Local energies for a lattice exciton on the complete bipartite graph of 3 + 4 sites

The bonds ⟨ij⟩ are 1–4, 1–5, 1–6, 1–7, 2–4, 2–5, 2–6, 2–7, 3–4, 3–5, 3–6, 3–7. An electron hops with amplitude −t and a hole with −t′. They have energy U on the same site and V on bonded sites. Enclose the lowest eigenvalue E₀ for
  (a) t = 2; t′ = 3; U = −6; V = −1
  (b) t = 3; t′ = 1; U = −6; V = −1
  (c) t = 1; t′ = 2; U = −6; V = −2

Bounds are rounded outwards (lower ones down, upper ones up). Percentages come from the rounded numbers as printed.

(a) Let ψ depend on the particles' sites, in the order named. No off-diagonal element is positive, so by Perron–Frobenius some ground state is nonnegative and has every symmetry. Up to the site permutations (4 5 6 7), (1 2), (1 3) and (4 5), the amplitudes (with their weights) are ψ₁ on [1,1] (3), ψ₂ on [1,2] (6), ψ₃ on [1,4] (12), ψ₄ on [4,1] (12), ψ₅ on [4,4] (4), ψ₆ on [4,5] (12). The weight w counts the configurations that share an amplitude. H is symmetric for the squared norm Σ wψ², and ⟨H⟩ = Σ wψ(Hψ)/Σ wψ². On the amplitudes, H acts as
  (Hψ)₁ = −6ψ₁ − 12ψ₃ − 8ψ₄
  (Hψ)₂ = −12ψ₃ − 8ψ₄
  (Hψ)₃ = −3ψ₁ − 6ψ₂ − ψ₃ − 2ψ₅ − 6ψ₆
  (Hψ)₄ = −2ψ₁ − 4ψ₂ − ψ₄ − 3ψ₅ − 9ψ₆
  (Hψ)₅ = −6ψ₃ − 9ψ₄ − 6ψ₅
  (Hψ)₆ = −6ψ₃ − 9ψ₄
The row sums are −26, −20, −18, −19, −21, −15, so E₀ ≥ −26 (Gershgorin).

For any positive ψ, the lowest level is a weighted average of the entry-by-entry ratios Hψ/ψ, as the overlap of ψ with that nonnegative ground state shows. So the least ratio is a lower bound (Barta), while ⟨H⟩ is an upper bound. ψ = (6, 4, 4, 4, 5, 3) gives Hψ = (−116, −80, −74, −74, −90, −60), with ratios of about −19.33, −20, −18.5, −18.5, −18, −20. The least gives E₀ ≥ −20, and ⟨H⟩ = (−2088 − 1920 − 3552 − 3552 − 1800 − 2160)/(108 + 96 + 192 + 192 + 100 + 108) = −3768/199 ≤ −18.9346.

ψ = (15, 11, 10, 10, 12, 8) gives Hψ = (−290, −200, −193, −192, −222, −150), with ratios of about −19.33, −18.18, −19.3, −19.2, −18.5, −18.75. The least gives E₀ ≥ −58/3 ≥ −19.3334, and ⟨H⟩ = (−13050 − 13200 − 23160 − 23040 − 10656 − 14400)/(675 + 726 + 1200 + 1200 + 576 + 768) ≤ −18.9516.

ψ = (88, 60, 57, 57, 66, 45) gives Hψ = (−1668, −1140, −1083, −1076, −1251, −855), with ratios of about −18.95, −19, −19, −18.88, −18.95, −19. The least gives E₀ ≥ −19, and ⟨H⟩ = (−440352 − 410400 − 740772 − 735984 − 330264 − 461700)/(23232 + 21600 + 38988 + 38988 + 17424 + 24300) ≤ −18.9596.

Hence −19 ≤ E₀ ≤ −18.9596, a gap of 0.31% of the trial energy's depth below the best unsymmetrized configuration (at −6). Numerically (uncertified) E₀ ≈ −18.9598, so the lower bound has over 99% of the slack.

(b) Now
  (Hψ)₁ = −6ψ₁ − 4ψ₃ − 12ψ₄
  (Hψ)₂ = −4ψ₃ − 12ψ₄
  (Hψ)₃ = −ψ₁ − 2ψ₂ − ψ₃ − 3ψ₅ − 9ψ₆
  (Hψ)₄ = −3ψ₁ − 6ψ₂ − ψ₄ − ψ₅ − 3ψ₆
  (Hψ)₅ = −9ψ₃ − 3ψ₄ − 6ψ₅
  (Hψ)₆ = −9ψ₃ − 3ψ₄
The row sums are −22, −16, −16, −14, −18, −12, so E₀ ≥ −22.

ψ = (6, 4, 4, 4, 5, 3) gives Hψ = (−100, −64, −60, −60, −78, −48), with ratios of about −16.67, −16, −15, −15, −15.6, −16. The least gives E₀ ≥ −50/3 ≥ −16.6667, and ⟨H⟩ = (−1800 − 1536 − 2880 − 2880 − 1560 − 1728)/(108 + 96 + 192 + 192 + 100 + 108) = −3096/199 ≤ −15.5577.

ψ = (7, 4, 4, 4, 5, 3) gives Hψ = (−106, −64, −61, −63, −78, −48), with ratios of about −15.14, −16, −15.25, −15.75, −15.6, −16. The least gives E₀ ≥ −16, and ⟨H⟩ = (−2226 − 1536 − 2928 − 3024 − 1560 − 1728)/(147 + 96 + 192 + 192 + 100 + 108) ≤ −15.5712.

ψ = (83, 51, 49, 50, 62, 38) gives Hψ = (−1294, −796, −762, −781, −963, −591), with ratios of about −15.59, −15.61, −15.55, −15.62, −15.53, −15.55. The least gives E₀ ≥ −15.62, and ⟨H⟩ = (−322206 − 243576 − 448056 − 468600 − 238824 − 269496)/(20667 + 15606 + 28812 + 30000 + 15376 + 17328) ≤ −15.5784.

Hence −15.62 ≤ E₀ ≤ −15.5784, a gap of 0.43% of the trial energy's depth below the best unsymmetrized configuration (at −6). Numerically E₀ ≈ −15.5786, so the lower bound has over 99% of the slack.

(c) Now
  (Hψ)₁ = −6ψ₁ − 8ψ₃ − 4ψ₄
  (Hψ)₂ = −8ψ₃ − 4ψ₄
  (Hψ)₃ = −2ψ₁ − 4ψ₂ − 2ψ₃ − ψ₅ − 3ψ₆
  (Hψ)₄ = −ψ₁ − 2ψ₂ − 2ψ₄ − 2ψ₅ − 6ψ₆
  (Hψ)₅ = −3ψ₃ − 6ψ₄ − 6ψ₅
  (Hψ)₆ = −3ψ₃ − 6ψ₄
The row sums are −18, −12, −12, −13, −15, −9, so E₀ ≥ −18.

ψ = (5, 3, 3, 3, 4, 2) gives Hψ = (−66, −36, −38, −37, −51, −27), with ratios of about −13.2, −12, −12.67, −12.33, −12.75, −13.5. The least gives E₀ ≥ −27/2 = −13.5, and ⟨H⟩ = (−990 − 648 − 1368 − 1332 − 816 − 648)/(75 + 54 + 108 + 108 + 64 + 48) = −5802/457 ≤ −12.6958.

ψ = (12, 7, 7, 7, 9, 5) gives Hψ = (−156, −84, −90, −88, −117, −63), with ratios of about −13, −12, −12.86, −12.57, −13, −12.6. The least gives E₀ ≥ −13, and ⟨H⟩ = (−5616 − 3528 − 7560 − 7392 − 4212 − 3780)/(432 + 294 + 588 + 588 + 324 + 300) = −5348/421 ≤ −12.7030.

ψ = (89, 47, 50, 49, 66, 35) gives Hψ = (−1130, −596, −637, −623, −840, −444), with ratios of about −12.70, −12.68, −12.74, −12.71, −12.73, −12.69. The least gives E₀ ≥ −12.74, and ⟨H⟩ = (−301710 − 168072 − 382200 − 366324 − 221760 − 186480)/(23763 + 13254 + 30000 + 28812 + 17424 + 14700) ≤ −12.7120.

Hence −12.74 ≤ E₀ ≤ −12.7120, a gap of 0.42% of the trial energy's depth below the best unsymmetrized configuration (at −6). Numerically E₀ ≈ −12.7121, so the lower bound has over 99% of the slack.